The mean square radius and mean inverse radius of an electron screened by a frozen 1s cloud, for l = 0

One particle moves in the 3D continuum with H = −½∇² + V, where V = −5/r + (−1/r − 6) exp(−12r). Its lowest state with angular momentum l = 0 is ψ, with energy E₀. Enclose the mean square radius ⟨r²⟩ and the mean inverse radius ⟨1/r⟩, using trial functions that are exp(−κr) times a polynomial of n terms. Bounds are rounded outwards. Widths are taken from the printed bounds; other table entries, intermediate steps and diagnostics use unrounded values.

The bound τ is rounded up, except where it multiplies another number. The table's energies E are rounded up too.

The cloud's potential is positive, so V ≥ −6/r, and the second l = 0 level is at least that Coulomb problem's, β = −9/2.

Take the radial trial function φ = (1 + r/8)g, with g = exp(−6r). Averages over the density g²r² are [rᵏ exp(−μr)] = 864(k + 2)!/(12 + μ)^(k + 3). Hφ = hg, with h = 7/(8r) − 137/8 − 9r/4 + (−1/r − 49/8 − 3r/4) exp(−12r). The squared norm is 1 + 1/16 + 1/768 = 817/768, while [(1 + r/8)h] = 21/4 − 1089/64 − 281/256 − 3/128 − 3/2 − 25/32 − 97/4096 − 1/4096 = −31113/2048 ≈ −15.1919 and [h²] = 18059161/82944 ≈ 217.727. So E ≈ −14.281, which before rounding leaves the variance σ² ≈ 0.72895. By Temple and Eckart, φ's angle to ψ has tan θ ≤ τ = σ/(β − E) = 0.85379/9.7808 ≈ 0.087293.

A small angle alone does not bound an unbounded A. But expanding ⟨ψ|A|φ⟩ about either state shows that their means differ by at most τ(Δ + Δ_ψ), where Δ and Δ_ψ are the standard deviations of A in φ and ψ. For A = r², φ has ⟨A⟩ = 567/6536 ≈ 0.08675 and ⟨A²⟩ = 6635/352944, so Δ = 0.1062. The gap limits ψ's spread: Aψ's excited part has the energy ½⟨A′²⟩, so Δ_ψ² ≤ ⟨A′²⟩/(2(β − E)) = 0.2045⟨r²⟩. The unknown X = ⟨r²⟩ then obeys X ≤ 0.09602 + 0.03947√X, so X ≤ 0.1091. From below, A ≥ 0 is enough (Weinhold): ⟨A⟩ ≥ ⟨ψ|A|φ⟩²/0.08675 ≥ (0.08675 − 0.08729×0.1062)²/(0.08675(1 + τ²)) ≈ 0.06868.

For A = 1/r, φ has ⟨A⟩ = 4803/817 ≈ 5.879 and ⟨A²⟩ = 56460/817, so Δ = 5.878. For l = 0, the kinetic energy T obeys T/2 − 6/r ≥ −36, so T ≤ 2(H + 36), and Hardy's 1/r² ≤ 8T gives Δ_ψ² ≤ 347.5 − ⟨A⟩² ≤ 18.00², with the lower bound found next. So ⟨A⟩ ≤ 5.879 + 0.08729×(5.878 + 18.00) ≈ 7.97. From below, A ≥ 0 is enough (Weinhold): ⟨A⟩ ≥ ⟨ψ|A|φ⟩²/5.879 ≥ (5.879 − 0.08729×5.878)²/(5.879(1 + τ²)) ≈ 4.860.

Each row takes the round κ with the least τ, in a range set by a numerical estimate of ⟨r⟩, with round coefficients up to n = 2 and Ritz vectors beyond, all evaluated in exact rationals. The times leave out the search:
n | κ | ms | E | σ | τ | ⟨r²⟩ in φ | in ψ | ⟨1/r⟩ in φ | in ψ
1 | 6 | 0.5 | −14.2500 | 1.13 | 0.116 | 0.08333 | [0.060, 0.113] | 6.000 | [4.63, 8.79]
2 | 6 | 1 | −14.2807 | 0.854 | 0.0873 | 0.08675 | [0.068, 0.110] | 5.879 | [4.86, 7.97]
3 | 13/2 | 2 | −14.3094 | 0.0671 | 0.00684 | 0.09656 | [0.0949, 0.0984] | 5.664 | [5.58, 5.83]
4 | no smaller τ found | – | – | – | – | – | – | – | –
6 | 8 | 6 | −14.3094 | 0.0119 | 0.00122 | 0.09660 | [0.09630, 0.09692] | 5.664 | [5.650, 5.693]
8 | 17/2 | 8 | −14.3094 | 0.00159 | 0.000163 | 0.096603 | [0.096563, 0.096646] | 5.6641 | [5.6622, 5.6680]
12 | 9 | 17 | −14.3094 | 3.03×10⁻⁵ | 3.09×10⁻⁶ | 0.0966033 | [0.0966025, 0.0966042] | 5.66415 | [5.66411, 5.66423]

The last intervals are 0.0018% and 0.0021% of their middles wide. Finite differences (uncertified) give ⟨r²⟩ = 0.09660 and ⟨1/r⟩ = 5.664, and the rest of the spectrum from −3.3, so β keeps 89% of the gap. The worked φ's true tan θ is 0.044, against 0.088. For ⟨r²⟩, the true Δ_ψ is 0.121, against the last row's bound of 0.141.